Bound states of a waveguide link with two leads

← A · · · · ·
· B C D E F G
H I J K · · ↓
L M N O · · ·
· · P · · · ·

A to P are unit squares. Each arrow continues its row or column to infinity. With hard walls, bound the eigenvalues λₙ of −∇² below the continuum.

Bounds are rounded outwards (lower ones down, upper ones up). Gaps and binding energies come from the printed numbers.

The leads are 1 wide, so the continuum's edge is π² = 9.869604. Cutting off the leads and separating these pieces, with Neumann conditions on all sides that aren't entirely wall, can only lower any level that lies below the edge:

piece | size | hard on | levels/π²
ABIM | 1×4 | bottom, top | 0 + (1/4)² = 1/16; 0 + (1/2)² = 1/4; 0 + (3/4)² = 9/16; too high: 0 + 1 = 1
CJN | 1×3 | top | 0 + (1/6)² = 1/36; 0 + (1/2)² = 1/4; 0 + (5/6)² = 25/36; too high: 1 + (1/6)² = 37/36
DKO | 1×3 | bottom, top | 0 + (1/3)² = 1/9; 0 + (2/3)² = 4/9; too high: 0 + 1 = 1
EF | 2×1 | bottom, top | too high: 0 + 1 = 1
G | 1×1 | right, top | (1/2)² + (1/2)² = 1/2; too high: (1/2)² + (3/2)² = 5/2
HL | 1×2 | left, bottom, top | (1/2)² + (1/2)² = 1/2; too high: (1/2)² + 1 = 5/4
P | 1×1 | left, right, bottom | too high: 1 + (1/2)² = 5/4

With ten values below 1, at most ten levels lie there. Hard walls around BCDIJKMNO (3×3, with 2/9, 5/9, 5/9 and 8/9) prove at least four.

Cut each lead off. A hard wall at the cut raises the levels. A Robin wall with the coefficient κ = √(t − ε), where t is that lead's threshold, can only lower any level that lies below the energy ε. With ε at the edge, finite elements (Lehmann–Goerisch from below, Ritz from above) bracket the count:

lead kept, in widths | Robin levels ≥ | hard levels ≤ | count | time
0 | 1.841, 4.034, 4.881, 6.402, 7.883, 8.226, 8.631, 9.840, 10.12 | 1.844, 4.035, 4.916, 6.458, 8.354, 9.169, 10.04 | 6 to 8 | 0.5 s
1/2 | 1.842, 4.034, 4.900, 6.435, 8.192, 8.760, 8.915, 9.880 | 1.843, 4.035, 4.904, 6.443, 8.285, 8.977, 9.695, 10.22 | 7 | 0.7 s
3/2 | 1.842, 4.034, 4.902, 6.439, 8.239, 8.845, 9.129, 9.876 | 1.843, 4.035, 4.903, 6.440, 8.248, 8.876, 9.262, 10.08 | 7 | 0.7 s

Putting ε at each level gives the lower bounds below, and trial tails that decay at the rate κ give the upper ones. Binding is the edge minus the upper bound.

n | κ | lower | upper | binding/edge | gap/binding
1 | 2.832 | 1.84269 | 1.84271 | 81.3% | 0.00025%
2 | 2.415 | 4.03424 | 4.03427 | 59.1% | 0.00051%
3 | 2.228 | 4.90237 | 4.90242 | 50.3% | 0.0010%
4 | 1.851 | 6.43922 | 6.43926 | 34.8% | 0.0012%
5 | 1.274 | 8.24356 | 8.24364 | 16.5% | 0.0049%
6 | 1.004 | 8.86072 | 8.86096 | 10.2% | 0.024%
7 | 0.8253 | 9.18790 | 9.18827 | 6.90% | 0.054%

So exactly seven levels lie below the edge. The maps give the trial probabilities in percent (uncertified), with the sign of ψ, or ± where both signs matter.

n = 1, with under 1% in the leads:
 · <1  ·  ·  ·  ·  ·
 ·  5  9  3 <1 <1 <1
 2 18 30  8  ·  ·  ·
 1  8 13  3  ·  ·  ·
 ·  · <1  ·  ·  ·  ·

n = 2, with under 1% in the leads:
  ·  <1   ·   ·   ·   ·   ·
  ·  +1  −6  −8  <1  <1  <1
+10 +21  −9 −14   ·   ·   ·
 +9 +17  ±2  −3   ·   ·   ·
  ·   ·  <1   ·   ·   ·   ·

n = 3, with under 1% in the leads:
  ·  −1   ·   ·   ·   ·   ·
  · −15 −18  −3  <1  <1  <1
 <1  −7  ±9  ±4   ·   ·   ·
 <1  +4 +27 +10   ·   ·   ·
  ·   ·  +2   ·   ·   ·   ·

n = 4, with under 1% in the leads:
  ·  −1   ·   ·   ·   ·   ·
  · −10  ±5 +18  +1  <1  <1
+11  ±8  ±7 +12   ·   ·   ·
+14  +7  −6  <1   ·   ·   ·
  ·   ·  <1   ·   ·   ·   ·

n = 5, with 2% in the leads:
  ·  +9   ·   ·   ·   ·   ·
  · +14  ±3  −5  −1  <1  <1
 +7  ±6  ±7  +9   ·   ·   ·
 +4  −8  ±7 +18   ·   ·   ·
  ·   ·  <1   ·   ·   ·   ·

n = 6, with 7% in the leads:
  · +15   ·   ·   ·   ·   ·
  ·  +9  +4 +11  +4  +2  +1
 −1  −5 −10  ±4   ·   ·   ·
 <1  +7 +15  ±1   ·   ·   ·
  ·   ·  +4   ·   ·   ·   ·

n = 7, with 28% in the leads:
  ·  <1   ·   ·   ·   ·   ·
  ·  <1  −1  <1  +3 +21 +44
 <1  +1  <1  <1   ·   ·   ·
 <1  −1  −1  <1   ·   ·   ·
  ·   ·  <1   ·   ·   ·   ·